Rydberg blockade on a 7-site patch of the square lattice, at detuning Δ = 0

7 atoms sit on a square grid of spacing 1 (dots are empty):
  1  2  3
  4  5  6
  .  7  .
A radius of 1.2 blockades 8 pairs: 1–2, 1–4, 2–3, 2–5, 3–6, 4–5, 5–6, 5–7. No such pair may be doubly excited. In units of half the Rabi frequency, H = −Σ σˣᵢ − Δk on the allowed configurations, where k counts excited atoms and Δ = 0. Bound the lowest energy E₀.

Bounds, including those on Hψ/ψ, ⟨k⟩ and the cliques' levels, are rounded outwards (lower ones down, upper ones up). Widths come from the printed bounds.

Keeping the blockade only inside the cliques {1,4}, {2}, {3,6}, {5,7} enlarges the space, which can only lower the energy. Each clique is then a superatom whose drive grows as √size, with lowest level −√2 > −1.415 and −√1 = −1, so E₀ ≥ −3×1.415 − 1 = −5.245.

Off-diagonal elements are ≤ 0, so E₀ ≥ min Hψ/ψ for any ψ > 0 (Barta). The N(k) configurations with k excitations leave at most F(k) atoms free to be excited. Take ψ = 0.76ᵏ. Then Hψ/ψ (last column) is lowest for an excited set that leaves the most free:
k | N | such a set | its free atoms | F | −k/0.76 − 0.76F ≥
0 | 1 | {} | {1…7} | 7 | −5.32
1 | 7 | {7} | {1,2,3,4,6} | 5 | −5.12
2 | 13 | {4,7} | {2,3,6} | 3 | −4.92
3 | 8 | {2,4,6} | {7} | 1 | −4.71
4 | 1 | {2,4,6,7} | {} | 0 | −5.27
So this ψ gives E₀ ≥ −5.32. From above, ψ = 0.7ᵏ weights the rows by N×0.49ᵏ ≈ 1, 3.43, 3.12, 0.941, 0.0576. The unrounded weights give ⟨k⟩ ≥ 1.488, so E₀ ≤ −(2/0.7)⟨k⟩ ≤ −4.25.

Now let ψ be any function of k. Barta gives E₀ ≥ −4.97 if every ratio r(k) = ψ(k+1)/ψ(k) has F(k)r(k) ≤ 4.97 − k/r(k−1). Rounding each down:
  r(0) = 4.97/7 → 0.71
  r(1) = (4.97 − 1/0.71)/5 → 0.7123
  r(2) = (4.97 − 2/0.7123)/3 → 0.7207
  r(3) = (4.97 − 3/0.7207)/1 → 0.8073
and finally 4.97 − 4/0.8073 ≈ 0.015 ≥ 0. This is a tridiagonal eigenproblem with squared off-diagonals (k+1)F(k) = 7, 10, 9, 4. Rayleigh's upper bound replaces F(k) by its mean (k+1)N(k+1)/N(k), giving 7, 2²×13/7 ≈ 7.43, 3²×8/13 ≈ 5.54, 4²×1/8 ≈ 2.00.

Or each excited atom brings its own factor:
atoms | neighbours | factor | true occupation ≈
7 | 7: {5} | 0.8 | 0.45
1, 3 | 1: {2,4} | 0.6 | 0.13
4, 6 | 4: {1,5} | 0.8 | 0.33
2 | 2: {1,3,5} | 0.8 | 0.25
5 | 5: {2,4,6,7} | 0.6 | 0.03
Of the 30 configurations, none is worse than the first of these three:
  none excited, all free: −3×0.6 − 4×0.8 ≥ −5.000
  {2,4,6,7} excited, none free: −4/0.8 ≥ −5.000
  {1,3,5} excited, none free: −3/0.6 ≥ −5.000
So E₀ ≥ −5.000, against −5.32 with one factor.

Barta's and Rayleigh's bounds, each optimized separately, with parameters counted after symmetry and widths relative to the 4.3886 that driving provably gains:
  ψ(k), from the two tridiagonal eigenvalues (4 parameters): [−4.9695, −4.2736], 16%
  a factor per excited atom (5 parameters): [−5.0000, −4.3693], 14%
  × a function of k (8 parameters): [−4.6639, −4.3750], 6.6%
  × a factor per free atom (12 parameters): [−4.4170, −4.3880], 0.66%
  × pair factors at distance 2 in the blockade graph (16 parameters): [−4.3958, −4.3885], 0.17%
  eigenvector (all 30 configurations): [−4.3887, −4.3886]

Eigenvectors also give E₀ ≥ −4.004 at Δ = −0.25 and −4.8306 at 0.25. By concavity in Δ, the ground state's ⟨k⟩ lies between 4(4.3886 − 4.004) = 1.5384 and 4(4.8306 − 4.3886) = 1.768.